The ³M terms of h¹⁶ with a reversed quadrupole force: a test of Hund's first rule by pair counting

16 electrons occupy the 22 states of one l = 5 shell, without spin–orbit coupling. With n_λ the number of pairs of orbital angular momentum λ,
H = 100 n₀ − 84 n₁ − 49 n₂ − 72 n₃ − 14 n₄ − 6 n₅ + 49 n₆ + 41 n₇ + 59 n₈ − 18 n₉ − 39 n₁₀,
scaled and rounded from Coulomb repulsion on a sphere's surface, with the monopole part dropped and the quadrupole part reversed. Bound E, the lowest of the 61 ³M terms, and compare it with the term that Hund's rules pick.

Bounds are rounded outwards (lower ones down, upper ones up), the certificate's collected terms down, and the distance to Hund's term down. Gaps and percentages come from the printed numbers.

Hund's term ⁷U occurs once and contains the determinant with m = 5, …, −5 up and m = 5, 4, 3, 2, 1 down. That has n₀ = 5/11, n₁ = 48/11, n₂ = 25/11, n₃ = 413/39, n₄ = 45/11, n₅ = 52/3, n₆ = 65/11, n₇ = 420/17, n₈ = 85/11, n₉ ≈ 33.01 and n₁₀ = 105/11, so, from the unrounded numbers, E(⁷U) ≈ −564.199.

Minimizing ⟨H⟩ over mean n_λ ≥ 0, under conditions that every state obeys, bounds E from below. Of the 120 pairs, spin 1 makes Y = n₁ + n₃ + n₅ + n₇ + n₉ = S(S + 1)/2 + 3·16·14/8 = 85 triplets. L = 9 fixes X = 2 n₁ + 6 n₂ + 12 n₃ + 20 n₄ + 30 n₅ + 42 n₆ + 56 n₇ + 72 n₈ + 90 n₉ + 110 n₁₀ at 90 + 16·14·30 = 6810. So E ≥ −6412.5, at n₁ ≈ 53.30, n₉ ≈ 31.70 and n₁₀ = 35. The squares of the charge and spin multipoles of rank k ≤ 10 can't be negative: G_k = 16 + 2 Σ R_k n_λ ≥ 0 and G′_k = 48 + 2 (Σ_(λ odd) − 3 Σ_(λ even)) R_k n_λ ≥ 0, with the 6j symbol R_k = 11(−1)^λ{5 5 λ; 5 5 k}. The six holes form pairs too. In a channel of w = 2λ + 1 (singlet) or 3(2λ + 1) (triplet) states, reordering the operators counts h_λ = n_λ + w(1 − 2·16/22) ≥ 0 of them, so n₀ ≥ 5/11, n₁ ≥ 45/11, n₂ ≥ 25/11, n₃ ≥ 105/11, n₄ ≥ 45/11, n₅ ≥ 15, n₆ ≥ 65/11, n₇ ≥ 225/11, n₈ ≥ 85/11, n₉ ≥ 285/11 and n₁₀ ≥ 105/11. With v particles unpaired (the seniority), the quasi-spin Casimir gives n₀ = (16 − v)(8 − v)/44. The levels divide into 1 with v = 2, 8 with v = 4 and 52 with v = 6, so n₀ ≤ 21/11.

Each step imposes the violated condition that raises the bound most. Only the closest runners-up are named, and bounds come from the unrounded minima.
1. Imposing n₇ ≥ 225/11 gives E ≥ −4684.1, at n₁ ≈ 45.39, n₇ = 225/11, n₉ ≈ 19.15 and n₁₀ = 35. In its place, G′₃ (which was −136) would give −5278.5, G₁₀ (which was −73) would give −5420.7 and n₈ ≥ 85/11 would give −5435.0.
2. Imposing n₈ ≥ 85/11 gives E ≥ −3706.6, at n₁ ≈ 42.06, n₇ = 225/11, n₈ = 85/11, n₉ ≈ 22.49 and n₁₀ = 300/11. In its place, G′₁ (which was −198) would give −3711.5, n₅ ≥ 15 would give −3829.1 and G′₃ (which was −109) would give −3832.8.
3. Imposing n₅ ≥ 15 gives E ≥ −2851.6, at n₁ ≈ 31.83, n₅ = 15, n₇ = 225/11, n₈ = 85/11, n₉ ≈ 17.72 and n₁₀ = 300/11. In its place, n₆ ≥ 65/11 would give −2885.3.
4. Imposing n₆ ≥ 65/11 gives E ≥ −2030.3, at n₁ ≈ 27.26, n₅ = 15, n₆ = 65/11, n₇ = 225/11, n₈ = 85/11, n₉ ≈ 22.28 and n₁₀ = 235/11. In its place, G′₁ (which was −159) would give −2071.0.
5. G′₁ = 48 + (90 n₀ − 29 n₁ + 81 n₂ − 24 n₃ + 60 n₄ − 15 n₅ + 27 n₆ − 2 n₇ − 18 n₈ + 15 n₉ − 75 n₁₀)/15 is −106 there. Imposing G′₁ ≥ 0 gives E ≥ −1512.4, at n₁ ≈ 18.26, n₂ ≈ 7.62, n₅ = 15, n₆ = 65/11, n₇ = 225/11, n₈ = 85/11, n₉ ≈ 31.28 and n₁₀ ≈ 13.75. In its place, n₄ ≥ 45/11 would give −1651.9.
6. Imposing n₄ ≥ 45/11 gives E ≥ −1374.7, at n₁ ≈ 18.26, n₂ ≈ 4.08, n₄ = 45/11, n₅ = 15, n₆ = 65/11, n₇ = 225/11, n₈ = 85/11, n₉ ≈ 31.28 and n₁₀ ≈ 13.20. In its place, G′₇ (which was −15) would give −1415.8.
7. Imposing n₀ ≥ 5/11 gives E ≥ −1306.7, at n₀ = 5/11, n₁ ≈ 18.262, n₂ ≈ 3.595, n₄ = 45/11, n₅ = 15, n₆ = 65/11, n₇ = 225/11, n₈ = 85/11, n₉ ≈ 31.284 and n₁₀ ≈ 13.223. In its place, G₃ (which was −19) would give −1314.7.
8. G₃ = 16 − (2730 n₀ + 2184 n₁ + 1232 n₂ + 129 n₃ − 805 n₄ − 1260 n₅ − 1036 n₆ − 168 n₇ + 924 n₈ + 1260 n₉ − 900 n₁₀)/1365 is −19.5 there. Imposing G₃ ≥ 0 gives E ≥ −1245.3, at n₀ = 5/11, n₁ = 493/80, n₂ ≈ 3.59, n₃ ≈ 13.65, n₄ = 45/11, n₅ = 15, n₆ = 65/11, n₇ = 225/11, n₈ = 85/11, n₉ ≈ 29.73 and n₁₀ ≈ 13.22. In its place, G₁₀ (which was −9.8) would give −1252.8.
Now all 31 hold. For a certificate, subtract the conditions with rounded multipliers, collect terms, and give all 120 pairs the lowest coefficient:
H ≥ H − 80.3808 h₇ − 104.065 h₈ − 49.7308 h₅ − 91.0077 h₆ − 5.07692 G′₁ − 29.6154 h₄ − 152.75 h₀ − 3.15 G₃ − 6.65385 (Y − 85) − 0.556538 (X − 6810)
≥ 7984.1207 − 76.9116 n₀ − 76.9116 n₁ − 76.9116 n₂ − 76.9116 n₃ − 76.9116 n₄ − 76.9116 n₅ − 76.9116 n₆ − 76.9116 n₇ − 76.9112 n₈ − 76.9115 n₉ − 76.9116 n₁₀
≥ 7984.1207 − 120·76.9116 ≥ −1245.3.

The best ³M vector in 464 determinants, with n_λ ≈ 0.56, 5.61, 3.05, 11.86, 4.79, 16.88, 6.29, 20.79, 8.26, 29.86, 12.05, gives E ≤ −946.2. Its excess of 299.1 over −1245.3 comes from the certificate's terms (multiplier times value in the unrounded state), led by 49.7308·1.88 for h₅ (31%), 104.065·0.532 for h₈ (19%), 5.07692·8.54 for G′₁ (14%), 91.0077·0.384 for h₆ (12%) and 80.3808·0.334 for h₇ (9%). The linear program (10 ms) leaves a gap of 78% of 382.0, that vector's distance to ⁷U. For O cubic in the fermion operators, O†O + OO† ≥ 0 has no three-body part. These T1 and T2 conditions (0.2 s) raise the bound to −1170.6 (gap 59%).
So −606.5 ≤ E − E(⁷U) ≤ −382.0, with the lower bound from the run with T1 and T2, whose own certificate isn't printed. The trial state proves that ⁷U isn't the ground term.

Lower and upper bounds on the lowest term of each of these types, measured from ⁷U:
term | how many | linear program | + T1, T2 | at most
³H | 60 | −714.6 | −645.9 | −484.4
³I | 56 | −707.9 | −640.3 | −349.4
³K | 65 | −700.1 | −633.7 | −426.4
³L | 57 | −691.2 | −622.3 | −380.1
³M | 61 | −681.2 | −606.5 | −382.0
³N | 50 | −670.1 | −587.8 | −353.8
³O | 50 | −657.8 | −566.3 | −319.3
³Q | 39 | −644.5 | −541.6 | −283.1
³R | 37 | −630.0 | −513.8 | −237.6